The best order of 4 unequal inverse-square repellers in a quartic well

4 classical particles move on the x axis: 2 of kind A (charge q = 1, trap energy 0.25x⁴) and 2 of kind B (charge q = 2, trap energy 0.5x⁴). A pair at distance r adds qq′/r². Find the order in the ground state, and enclose its energy E₀.

Bounds, including the cost of other orders, are rounded outwards (lower ones down, upper ones up), and the closest rival's energy down and its slack up. Percentages come from the printed bounds.

In a fixed order each pair energy is convex in x′ − x, so it lies above its tangent at trial positions, a constant force 2qq′/r³. The particles then decouple. With G the net force on one from the others, minimizing qx⁴/4 − Gx gives E ≥ E_trial − Σ [qx⁴/4 − Gx + ¾(G⁴/q)^(1/3)] for that whole order. Take ABAB at −1.65, −0.66, 0.36, 1.36. For each later particle, a row gives the distance, the pair energy and the force on that particle.
A₁ | 0.99, 2.04061, 4.122 | 2.01, 0.24752, 0.246 | 3.01, 0.22075, 0.147
B₂ | 1.02, 1.92234, 3.769 | 2.02, 0.9803, 0.971
A₃ | 1, 2, 4
particle | G | qx³ | slack
A₁ | −4.515 | −4.492 | 3.20×10⁻⁵
B₂ | −0.618 | −0.575 | 0.000348
A₃ | 0.015 | 0.047 | 0.00157
B₄ | 5.118 | 5.031 | 0.000340
The rows' pair energies sum to 2.50888 + 2.90264 + 2, and the trap adds 3.66258. The minimum for ABAB is therefore in [11.0718, 11.0741].

trial for ABAB | lower | upper | gap/E₀
equal spacing 1 from −1.6, matched to the equilibrium | 11.007 | 11.103 | 0.87%
equilibrium rounded to 0.1 | 9.9 | 11.2 | 12%
equilibrium rounded to 0.01 | 11.0718 | 11.0741 | 0.021%
equilibrium rounded to 0.001 | 11.073782 | 11.073851 | 0.00062%

The closest rival, ABBA, taken at −1.631, −0.626, 0.626, 1.631, has the unbalanced forces −0.007, 0.007, −0.007, 0.007, so it can't go below its energy less its slack, 11.08312 − 0.00003 = 11.08309. Certifying all 4 orders (up to reflection) at their equilibria, in interval arithmetic, took under 0.01 s.
rank | order | spacings | E, at least
1 | ABAB | 0.99, 1.02, 1.00 | 11.073846
2 | ABBA | 1.01, 1.25, 1.01 | 11.08312
3 | BAAB | 0.98, 0.82, 0.98 | 11.1512
4 | AABB | 0.81, 1.01, 1.20 | 11.233
The first equilibrium's energy is at most 11.073847. So 11.073846 ≤ E₀ ≤ 11.073847, and the ground state is ABAB. Any inequivalent order costs at least 0.0092 more, about 0.083% of E₀.